Young-diagram inequalities for the SU(5) trimerized chain

For each n ∈ ℤ, the sites aₙ, bₙ and cₙ have five states (colours), P swaps two sites, and

H = Σₙ [2 [P(aₙ, bₙ) + P(bₙ, cₙ)] + P(cₙ, aₙ₊₁)].

Bound the ground-state energy per cell, e, in exact rationals.

Bounds and percentage ranges are rounded outwards (lower ends down, upper ends up), but values after ≈ are rounded to the nearest. The gap and percentages come from the printed bounds.

Averaged over n, let x = ⟨P(aₙ, bₙ) + P(bₙ, cₙ)⟩/2 and y = ⟨P(cₙ, aₙ₊₁)⟩, so that e = 4x + y. A block here is two groups of sites, with one coupling inside each and one between them. The sum P(A) of all swaps in a group equals Σ(column − row) over the boxes of its Young diagram, which has at most five rows and is written by row lengths. The swaps across are P(A; B) = P(A ∪ B) − P(A) − P(B), and α⊗β → γ gives the diagrams of A, B and A ∪ B. A block's lowest level, averaged over its images under the lattice's symmetries, is a linear inequality on the means, and a linear program combines these.

Single bonds give x ≥ −1 and y ≥ −1, so e ≥ −4 − 1 = −5. Such blocks of three, four, five or six gain nothing in x and y alone.

Bring in the uncoupled p = ⟨P(aₙ, cₙ)⟩ and q = ⟨P(aₙ, aₙ₊₁) + P(cₙ, cₙ₊₁)⟩/2, which must cancel in the end:
- P(a₁, c₁, b₂, c₂, a₃; a₂) is least for [2111]⊗[1] → [21111], at −9 + 5 = −4, so x + y + p + 2q ≥ −4.
- 2P(a₁, c₁; b₁) − P(a₁, c₁) is least for [11]⊗[1] → [111], at 2(−3 + 1) − (−1) = −3, tied with [2]⊗[1] → [21], so 4x − p ≥ −3.
- 2P(a₁, a₂; c₁) − P(a₁, a₂) is least for [11]⊗[1] → [111], at 2(−3 + 1) − (−1) = −3, tied with [2]⊗[1] → [21], so 2y + 2p − q ≥ −3.
Then e = (4/21)(x + y + p + 2q) + (20/21)(4x − p) + (1/21)y + (8/21)(2y + 2p − q) ≥ −16/21 − 20/7 − 1/21 − 8/7 = −101/21 ≈ −4.8095. An optimal point is x = −20/21, y = −1, p = −17/21, q = −13/21.

Bring in the uncoupled r = ⟨P(bₙ, aₙ₊₁) + P(cₙ, bₙ₊₁)⟩/2, which must cancel in the end:
- P(a₁, b₁, b₂, c₂; c₁, a₂) − P(c₁, a₂) is least for [1111]⊗[2] → [21111], at (−9 + 6 − 1) − 1 = −5, tied with [211]⊗[11] → [21111], [211]⊗[2] → [2211] and [22]⊗[2] → [222], so 2x − y + 2p + 2q + 2r ≥ −5.
- 2P(b₁, a₂; c₁) − P(b₁, a₂) is least for [11]⊗[1] → [111], at 2(−3 + 1) − (−1) = −3, tied with [2]⊗[1] → [21], so 2x + 2y − r ≥ −3.
- 2P(a₁, a₂; b₁) − P(a₁, a₂) is least for [11]⊗[1] → [111], at 2(−3 + 1) − (−1) = −3, tied with [2]⊗[1] → [21], so 2x − q + 2r ≥ −3.
Then e = (5/37)(2x − y + 2p + 2q + 2r) + (12/37)(2x + 2y − r) + (28/37)(4x − p) + (1/37)(2x − q + 2r) + (9/37)(2y + 2p − q) ≥ −25/37 − 36/37 − 84/37 − 3/37 − 27/37 = −175/37 ≈ −4.7297. An optimal point is x = −35/37, y = −35/37, p = −29/37, q = −17/37, r = −29/37.

All two-group blocks of up to six among seven consecutive sites (ordered a₁, b₁, c₁, a₂, …), with 12 unknowns, give e ≥ −52/11 ≈ −4.7273 from 8 inequalities, a separate certificate that is not printed. The uncoupled p, q and r were picked with hindsight, by trying subsets of the means in this program's certificate.

From above, take products of antisymmetrized blocks. A swap is −1 inside one, and between blocks its mean is the chance of equal colours. Periods of 1, 2, 3 and 4 cells were searched.
- Single sites, repeated every cell: give colour 1 to a₁, colour 2 to b₁ and colour 3 to c₁. Then x = 0 and y = 0, so e ≤ 0.
- Pairs, repeated every four cells: antisymmetrize a₁b₁ in colours {1, 2}, c₁a₂ in colours {3, 4}, b₂c₂ in colours {1, 2}, a₃b₃ in colours {3, 4}, c₃a₄ in colours {1, 2} and b₄c₄ in colours {3, 4}. Then x = (−4×1 + 4×0)/8 = −1/2 and y = (−2×1 + 2×0)/4 = −1/2, so e ≤ −5/2 = −2.5.
- Up to five sites, repeated every two cells: antisymmetrize a₁b₁c₁ in colours {1, 2, 3} and a₂b₂c₂ in colours {1, 4, 5}. Then x = −1 and y = 1/9, so e ≤ −35/9 ≈ −3.8889.

Numerically, weighted clusters of 7 sites certify e ≥ −4.643 (0.2 s for the best cluster tried), and a matrix-product state of bond dimension 32 certifies e ≤ −4.416 (12 s). The gap between the rational bounds −52/11 (from all two-group blocks) and −35/9 is 0.838, about 15% of the best upper bound's depth below the infinite-temperature energy of 1. By the numerical bounds, the rational lower bound's own error is 10 to 38% of that gap.

The matrix-product state has x = −0.935, y = −0.676, p = −0.762, q = −0.104 and r = −0.374 (uncertified).